Temple's bound with a proved gap for a 12-site piece of the square lattice in the Hubbard model

The sites, with one orbital each, lie on a square grid:

     1   2   3   4
 5   6   7   8   9  10
        11  12

The 15 nearest-neighbour bonds are 1–2–3–4, 5–6–7–8–9–10, 11–12, 1–6, 2–7, 3–8, 4–9, 7–11 and 8–12. The Hamiltonian is H = −Σ tᵢⱼhᵢⱼ + U Σ nᵢ↑nᵢ↓, where hᵢⱼ = Σσ (c†ᵢσ cⱼσ + h.c.) hops along a bond. The hopping tᵢⱼ is 0.5 on 11–12, and 1 on the other bonds, with U = 1.5.

With six electrons and total spin 0, this finite lattice model has 15,730 multiplets, with energies E₀ ≤ E₁ ≤ …. We bound E₀ from both sides, using only products of the Hamiltonian with vectors.

Bounds are rounded outwards: lower ones (including Temple's ρ) down, and upper ones (the mean energies) up. Differences and percentages come from the printed numbers.

Temple's inequality says that a state with mean energy m and variance σ² gives E₀ ≥ m − σ²/(ρ − m), provided that m < ρ ≤ E₁. It follows from ⟨(H − E₀)(H − ρ)⟩ ≥ 0. A Ritz value for E₁ is an upper bound, so it can't serve as ρ. But the repulsion is positive, so no level Eⱼ falls as U grows, and at U = 0 all are known. The one-electron levels are ±2.8418, ±1.8973, ±1.1663, ±1, ±0.4227 and ±0.1881. Listing their occupations from the lowest up, the free singlets begin:

level | occupations | energy
E₀ | 222 | −11.8108
E₁ | 2211 | −11.6445
E₂ | 2202 | −11.4782
E₃ | 22101 | −11.0672
E₄ | 2121 | −10.9135
E₅ | 22011 | −10.9009
E₆ | 221001 | −10.8326
E₇ | 2112 | −10.7472
E₈ | 220101 | −10.6663
E₉ | 2210001 | −10.4564
E₁₀ | 21201 | −10.3362

The free E₁ gives ρ = −11.645, but at U = 1.5 the best trial state has m = −10.8017829, which is above it. So start from E₁₀ ≥ −10.337 and raise U in steps, with the start and the steps planned from the numerical low spectrum up to the final U. Eⱼ ≥ x means that at most j levels lie below x, so finding i of them in a window under x leaves at most j − i below the window, there and at all larger U. Residuals verify each value to 10⁻⁴ (0.6 s in all, without the planning).

U | known | eigenvalues found below that | conclusion
0.1 | E₁₀ ≥ −10.337 | −10.3605 | E₉ ≥ −10.361
0.4 | E₉ ≥ −10.361 | −10.3784, −10.4208, −10.4606, −10.5391, −10.5893 | E₄ ≥ −10.590
0.65 | E₄ ≥ −10.590 | −10.5999 | E₃ ≥ −10.600
1.05 | E₃ ≥ −10.600 | −10.6369 | E₂ ≥ −10.637
1.5 | E₂ ≥ −10.637 | −10.6607 | E₁ ≥ −10.661

So ρ = −10.661 is valid at U = 1.5, whereas such a chain from E₈ or E₉ is estimated to end near −10.91 or −10.77. The trial states are Lanczos vectors grown from the free ground singlet, which has Σ⟨nᵢ↑nᵢ↓⟩ = 2×0.081 + 2×0.059 + 2×0.006 + 2×0.084 + 2×0.128 + 2×0.061 = 0.838, and so m ≈ −11.8108 + 1.5×0.838. The tridiagonal matrix begins with −10.55, −4.47, −3.04, −0.39, 0.70 on its diagonal and 1.09, 2.76, 4.11, 5.24 beside it. Lehmann's bound is Temple's for the vector of the same Krylov space that makes it highest. Widths are shares of the 0.249 that m gains in all.

Lanczos steps | m ≥ E₀ | σ² | ρ − m | Temple | width | Lehmann | width
0 | −10.553 | 1.19 | −0.108 | no bound | – | no bound | –
1 | −10.74346 | 0.224 | 0.08246 | −13.46 | 1091% | −13.15 | 966%
2 | −10.77737 | 0.0864 | 0.11637 | −11.52 | 298% | −11.31 | 214%
3 | −10.788 | 0.0381 | 0.127 | −11.09 | 121% | −10.98 | 77%
4 | −10.7930 | 0.0182 | 0.1320 | −10.94 | 59% | −10.871 | 31%
6 | −10.7963 | 0.00580 | 0.1353 | −10.840 | 18% | −10.816 | 7.9%
8 | −10.7976 | 0.00294 | 0.1366 | −10.820 | 9.0% | −10.8049 | 2.9%
10 | −10.7987 | 0.00404 | 0.1377 | −10.829 | 12% | −10.8028 | 1.6%
12 | −10.8002 | 0.00310 | 0.1392 | −10.823 | 9.2% | −10.8023 | 0.84%
15 | −10.80119 | 0.00114 | 0.14019 | −10.8094 | 3.3% | −10.80193 | 0.30%
20 | −10.801698 | 0.000391 | 0.140698 | −10.8045 | 1.1% | −10.801789 | 0.037%
25 | −10.8017829 | 0.0000039 | 0.1407829 | −10.801811 | 0.011% | −10.801786 | 0.0012%

Taking E₀ ≈ −10.8017829, after four steps the upper bound is off by 0.0088 and Temple's by 0.14. The inequality allows the admixed states to sit at ρ, 0.141 above E₀, while their typical excitation energy σ²/(m − E₀) is 0.0182/0.0088 ≈ 2.1. Temple's last bound is −10.801811, and Lehmann's best gives −10.801786 ≤ E₀ ≤ −10.8017829. This singlet is nondegenerate, with the next at least 0.1407829 higher.